Ising model on the compressed body-centred tetragonal lattice, with J₁, J₂, J₃ and J₅

The infinite compressed body-centred tetragonal lattice consists of the integer points (x, y, z) with all three coordinates even or all odd, with metric R² = 2x² + 2y² + z². Each site has a spin σ = ±1, and H = Σ J σᵢσⱼ, counting each pair once, with couplings labelled by symmetry class.

class | R² | example | pairs per site
1 | 4 | (0,0,0) to (0,0,2) | 1
2 | 5 | (0,0,0) to (1,1,1) | 4
3 | 8 | (0,0,0) to (2,0,0) | 2
5 | 13 | (0,0,0) to (1,1,3) | 4

Bound the ground-state energy per site, E₀, for (J₁, J₂, J₃, J₅) = (−3, 1, 1, −1), (5, −4, 1, 2), (10, 9, 4, −3), (8, −8, 4, 3) and (4, 1, 2, −1).

With spatial averages C = ⟨σᵢσⱼ⟩, the energy per site is E = J₁C₁ + 4J₂C₂ + 2J₃C₃ + 4J₅C₅. An inequality that holds in every state of a small cluster can be averaged over all the cluster's symmetry images. That makes it a linear constraint on these moments in any configuration, periodic or not. Below, a, b, c, … are the values on a cluster's sites, in order, and brackets give the classes of their pairs. Each step adds a constraint that the last optimum violates, and minimizes E again. The steps were picked from a wider search, with the final certificate known.

For (−3, 1, 1, −1), E = −3C₁ + 4C₂ + 2C₃ − 4C₅. Term by term, E ≥ −13 at the moments (C₁, C₂, C₃, C₅) = (1, −1, −1, 1).
On the triangle a (0,0,−2), b (0,0,0), c (1,1,1) [ab in class 1; bc in 2; ac in 5], ⟨(b+c−a)²⟩ = 3 − 2C₁ + 2C₂ − 2C₅ ≥ 1, as the sum is odd, so L₁ = 1 − C₁ + C₂ − C₅ ≥ 0. It was −2 at the last optimum; now linear programming gives E ≥ −7 at (−1, −1, −1, 1).
On the triangle a (0,0,0), b (2,0,0), c (1,1,3) [ab in 3; ac, bc in 5], (a+b−c)² ≥ 1 gives L₂ = 1 + C₃ − 2C₅ ≥ 0. It was −2; now E ≥ −6 at (0, −1, −1, 0).
On (0,0,0), (2,0,0), (1,1,1) [ac, bc in 2; ab in 3], (a+b+c)² ≥ 1 gives L₃ = 1 + 2C₂ + C₃ ≥ 0. It was −2; now E ≥ −5 at (1, 0, −1, 0).
The certificate is E + 5 = 3L₁ + (1/2)L₂ + (1/2)L₃ + (1 + C₃), in which no term is negative. From above, a search of periodic cells suggests σ = −1 only where x − y ≡ 0 mod 4 (2-site cell). Per cell 0 of 2, 4 of 8, 4 of 4 and 4 of 8 pairs are antiparallel, which matches the optimum, so E₀ = −5.
Relative to the ordering energy (a uniformly random configuration’s energy minus this one’s), 5, the gap went 160%, 40%, 20%, 0, and dropping one constraint reopens it to 80% (L₁), 20% (L₂) or 20% (L₃). For general couplings the multipliers are −J₁ on L₁, (J₁ − 4J₅)/2 on L₂, (J₁ + 4J₂)/2 on L₃ and 2J₃ + 2J₅ − J₁ − 2J₂ on (1 + C₃). Varying J₅ alone, the proof holds for −3/2 ≤ J₅ ≤ −3/4.

For (5, −4, 1, 2), E = 5C₁ − 16C₂ + 2C₃ + 8C₅. With L₁ to L₃, E ≥ −31 at (−1, 1, −1, −1).
On (0,0,0), (1,1,1), (0,0,2) [ac in 1; ab, bc in 2], (a−b+c)² ≥ 1 gives L₄ = 1 + C₁ − 2C₂ ≥ 0. It was −2; now E ≥ −21 at (1, 1, −1, −1).
On the sites of L₁, (a−b+c)² ≥ 1 gives L₅ = 1 − C₁ − C₂ + C₅ ≥ 0. It was −2; now E ≥ −17 at (−1/3, 1/3, −1, −1).
On the sites of L₂, (a+b+c)² ≥ 1 gives L₆ = 1 + C₃ + 2C₅ ≥ 0. It was −2; now E ≥ −13 at (−1/3, 1/3, 1, −1).
The certificate is E + 13 = 7L₄ + 2L₅ + 2L₆ + 2(1 + C₅). Take σ = −1 only where z ≡ 0, 1, 2 mod 6 (6-site cell). Per cell 4 of 6, 8 of 24, 0 of 12 and 24 of 24 pairs are antiparallel, which matches the optimum, so E₀ = −13.
Relative to the ordering energy, 13, the gap went 138%, 62%, 31%, 0, and dropping one constraint reopens it to 108% (L₄), 31% (L₅) or 31% (L₆). For general couplings the multipliers are (J₁ − 4J₂)/3 on L₄, (−2J₁ − 4J₂)/3 on L₅, 2J₃ on L₆ and (2J₁ + 4J₂ − 12J₃ + 12J₅)/3 on (1 + C₅). Varying J₃ alone, the proof holds for 0 ≤ J₃ ≤ 3/2.

For (10, 9, 4, −3), E = 10C₁ + 36C₂ + 8C₃ − 12C₅. With L₁ to L₆, E ≥ −50 at (−1, −1, 1, 1).
On the sites of L₄, (a+b+c)² ≥ 1 gives L₇ = 1 + C₁ + 2C₂ ≥ 0. It was −2; now E ≥ −24 at (0, −1/2, 0, 1/2).
On a (0,0,0), b (2,0,0), c (1,−1,1), d (1,1,1), e (0,0,2), f (1,1,3) [ae, df in 1; ac, ad, bc, bd, ce, de, ef in 2; ab, cd in 3; be, cf in a further class 4, with R² = 12; af, bf in 5], ⟨(2a+b+c+d+e−f)²⟩ = 9 + 2C₁ + 14C₂ + 6C₃ − 6C₅ ≥ 1, so L₈ = 4 + C₁ + 7C₂ + 3C₃ − 3C₅ ≥ 0. It was −1; now E ≥ −22 at (−1/7, −3/7, 3/7, 5/7).
On (0,0,0), (1,1,1), (2,0,2) [ab, bc in 2; ac in 4], (a+b+c)² ≥ 1 gives 1 + 2C₂ + C₄ ≥ 0. On a (0,0,0), b (2,0,0), c (0,0,2), d (1,−1,3), e (1,1,3) [ac in 1; cd, ce in 2; ab, de in 3; bc in 4; ad, ae, bd, be in 5], ⟨(c+d+e−a−b)²⟩ = 5 − 2C₁ + 4C₂ + 4C₃ − 8C₅ − 2C₄ ≥ 1, so 2 − C₁ + 2C₂ + 2C₃ − 4C₅ − C₄ ≥ 0. Adding these two cancels C₄ and leaves L₉ = 3 − C₁ + 4C₂ + 2C₃ − 4C₅ ≥ 0. It was −4/7; now E ≥ −190/9 at (−1/3, −1/3, 1/9, 5/9).
On a (1,−1,−1), b (1,1,−1), c (0,0,0), d (2,0,0), e (1,1,1), f (0,0,2), g (2,0,2), add these lines, whose means follow the arrows:
  ac + ad + bc + bd + ce + de + ef + eg → 8C₂
  2ab + cd + fg → 4C₃
  −(af + ag + bf + bg) → −4C₅
Over 2⁷ states the least sum is −4, so L₁₀ = 1 + 2C₂ + C₃ − C₅ ≥ 0. It was −1/9; now E ≥ −62/3 at (−1/3, −1/3, 1/3, 2/3).
The certificate is E + 62/3 = (4/3)L₂ + (34/3)L₇ + (4/3)L₉ + 4L₁₀. Take σ = −1 only where 3x + 3y + 2z ≡ 0, 2, 6 mod 12 (6-site cell). Per cell 4 of 6, 16 of 24, 4 of 12 and 4 of 24 pairs are antiparallel, which matches the optimum, so E₀ = −62/3.
Relative to the ordering energy, 62/3, the gap went 142%, 16%, 6.5%, 2.2%, 0, and dropping one constraint reopens it to 6.5% (L₂), 65% (L₇), 2.6% (L₉) or 2.2% (L₁₀). The simpler choice of σ = −1 only where 3x − z ≡ 0, 2 mod 8 (4-site cell) has moments (0, −1/2, 1/2, 1/2), so the certificate's nonzero term is L₂ = 1/2, and it lies (4/3)·(1/2) = 2/3 above the lower bound.

For (8, −8, 4, 3), E = 8C₁ − 32C₂ + 8C₃ + 12C₅. With L₁ to L₁₀, E ≥ −80/3 at (1/3, 2/3, −1, 0).
On the sites of L₃, (a+b−c)² ≥ 1 gives L₁₁ = 1 − 2C₂ + C₃ ≥ 0. It was −4/3; now E ≥ −22 at (0, 1/2, 0, −1/2).
On the sites of L₈, ⟨(2a+b−c−d+e+f)²⟩ = 9 + 2C₁ − 14C₂ + 6C₃ + 6C₅ ≥ 1, so L₁₂ = 4 + C₁ − 7C₂ + 3C₃ + 3C₅ ≥ 0. It was −1; now E ≥ −20 at (−1/7, 3/7, 3/7, −5/7).
On (0,0,0), (1,1,1), (2,0,2) [ab, bc in 2; ac in 4], (a−b+c)² ≥ 1 gives 1 − 2C₂ + C₄ ≥ 0. On a (0,0,0), b (2,0,0), c (0,0,2), d (1,−1,3), e (1,1,3) [ac in 1; cd, ce in 2; ab, de in 3; bc in 4; ad, ae, bd, be in 5], ⟨(a+b−c+d+e)²⟩ = 5 − 2C₁ − 4C₂ + 4C₃ + 8C₅ − 2C₄ ≥ 1, so 2 − C₁ − 2C₂ + 2C₃ + 4C₅ − C₄ ≥ 0. Adding these two cancels C₄ and leaves L₁₃ = 3 − C₁ − 4C₂ + 2C₃ + 4C₅ ≥ 0. It was −4/7; now E ≥ −172/9 at (−1/3, 1/3, 1/9, −5/9).
On the sites of L₁₀, add:
  −(ac + ad + bc + bd + ce + de + ef + eg) → −8C₂
  2ab + cd + fg → 4C₃
  af + ag + bf + bg → 4C₅
Over 2⁷ states the least sum is −4, so L₁₄ = 1 − 2C₂ + C₃ + C₅ ≥ 0. It was −1/9; now E ≥ −56/3 at (−1/3, 1/3, 1/3, −2/3).
The certificate is E + 56/3 = (28/3)L₄ + (4/3)L₆ + (4/3)L₁₃ + 4L₁₄. Take σ = −1 only where x + y − 2z ≡ 0, 2, 4 mod 12 (6-site cell). Per cell 4 of 6, 8 of 24, 4 of 12 and 20 of 24 pairs are antiparallel, which matches the optimum, so E₀ = −56/3.
Relative to the ordering energy, 56/3, the gap went 43%, 18%, 7.1%, 2.4%, 0, and dropping one constraint reopens it to 50% (L₄), 7.1% (L₆), 2.9% (L₁₃) or 2.4% (L₁₄). As C₁ = −1/3 + (2/3)L₄ + (2/3)L₆ − (1/3)L₁₃, any configuration within ε of E₀ has −1/3 − (1/4)ε ≤ C₁ ≤ −1/3 + (1/2)ε.

For (4, 1, 2, −1), E = 4C₁ + 4C₂ + 4C₃ − 4C₅. With L₁ to L₁₄, E ≥ −8 at (−1, 0, −1, 0).
The certificate is E + 8 = L₂ + 2L₁₀ + 4(1 + C₁) + (1 + C₃). Take σ = −1 only where x + y + z ≡ 0, 1 mod 4 (4-site cell). Per cell 4 of 4, 8 of 16, 8 of 8 and 8 of 16 pairs are antiparallel, which matches the optimum, so E₀ = −8.
As C₂ = −(1/4)L₂ + (1/2)L₁₀ − (1/4)(1 + C₃), any configuration within ε of E₀ has −(1/4)ε ≤ C₂ ≤ (1/4)ε.

The searches whose results were kept took 1 s.